Rydberg blockade on an 8-site fragment of the face-centred cubic lattice, at detuning Δ = 1.5

Among 8 atoms, the blockaded pairs are 1–4, 1–6, 2–4, 2–5, 2–6, 2–7, 2–8, 3–5, 3–7, 4–6, 4–8, 5–7, 5–8, 6–8, 7–8. No such pair may be doubly excited. In units of half the Rabi frequency, H = −Σ σˣᵢ − Δk on the allowed configurations, where k counts excited atoms and Δ = 1.5. Bound the lowest energy E₀.

Bounds, including those on Hψ/ψ, ⟨k⟩ and the cliques' levels, are rounded outwards (lower ones down, upper ones up). Widths come from the printed bounds.

Keeping the blockade only inside the cliques {1}, {2,4,6,8}, {3,5,7} enlarges the space, which can only lower the energy. Each clique is then a superatom whose drive grows as √size, with lowest level −(1.5 + √(2.25 + 4×4))/2 > −2.887, −(1.5 + √(2.25 + 4×3))/2 > −2.638 and −(1.5 + √(2.25 + 4×1))/2 = −2, so E₀ ≥ −2.887 − 2.638 − 2 = −7.525.

Off-diagonal elements are ≤ 0, so E₀ ≥ min Hψ/ψ for any ψ > 0 (Barta). The N(k) configurations with k excitations leave at most F(k) atoms free to be excited. Take ψ = 0.95ᵏ. Then Hψ/ψ (last column) is lowest for an excited set that leaves the most free:
k | N | such a set | its free atoms | F | −k/0.95 − 1.5k − 0.95F ≥
0 | 1 | {} | {1…8} | 8 | −7.6
1 | 8 | {1} | {2,3,5,7,8} | 5 | −7.31
2 | 13 | {1,3} | {2,8} | 2 | −7.01
3 | 2 | {1,2,3} | {} | 0 | −7.66
So this ψ gives E₀ ≥ −7.66. From above, ψ = 1ᵏ weights the rows by N×1ᵏ ≈ 1, 8, 13, 2. The unrounded weights give ⟨k⟩ ≥ 1.666, so E₀ ≤ −(1.5 + 2/1)⟨k⟩ ≤ −5.83.

Now let ψ be any function of k. Barta gives E₀ ≥ −7.29 if every ratio r(k) = ψ(k+1)/ψ(k) has F(k)r(k) ≤ 7.29 − 1.5k − k/r(k−1). Rounding each down:
  r(0) = 7.29/8 → 0.911
  r(1) = (7.29 − 1.5 − 1/0.911)/5 → 0.938
  r(2) = (7.29 − 3 − 2/0.938)/2 → 1.078
and finally 7.29 − 4.5 − 3/1.078 ≈ 0.0071 ≥ 0. This is a tridiagonal eigenproblem with squared off-diagonals (k+1)F(k) = 8, 10, 6. Rayleigh's upper bound replaces F(k) by its mean (k+1)N(k+1)/N(k), giving 8, 2²×13/8 ≈ 6.50, 3²×2/13 ≈ 1.38.

Or each excited atom brings its own factor:
atoms | neighbours | factor | true occupation ≈
1, 3 | 1: {4,6} | 1.42 | 0.74
4, 5, 6, 7 | 4: {1,2,6,8} | 0.51 | 0.01
2, 8 | 2: {4…8} | 1 | 0.32
Of the 24 configurations, none is worse than the first of these three:
  {4,5} excited, none free: −3 − 2/0.51 ≥ −6.922
  {1,2,3} excited, none free: −4.5 − 2/1.42 − 1/1 ≥ −6.909
  none excited, all free: −2×1.42 − 2×1 − 4×0.51 ≥ −6.880
So E₀ ≥ −6.922, against −7.66 with one factor.

Barta's and Rayleigh's bounds, each optimized separately, with parameters counted after symmetry and widths relative to the 1.9533 that driving provably gains below −4.5:
  ψ(k), from the two tridiagonal eigenvalues (3 parameters): [−7.2864, −5.9899], 66%
  a factor per excited atom (3 parameters): [−6.9024, −6.4417], 24%
  × a function of k (5 parameters): [−6.5670, −6.4480], 6.1%
  × a factor per free atom (7 parameters): [−6.4775, −6.4522], 1.3%
  eigenvector (all 24 configurations): [−6.4534, −6.4533]

Eigenvectors also give E₀ ≥ −5.9278 at Δ = 1.25 and −7.0165 at 1.75. By concavity in Δ, the ground state's ⟨k⟩ lies between 4(6.4533 − 5.9278) = 2.102 and 4(7.0165 − 6.4533) = 2.2528. So a measurement finds one of the 2 maximum independent sets with probability ≥ ⟨k⟩ − 2 ≥ 0.102 (numerically 0.39).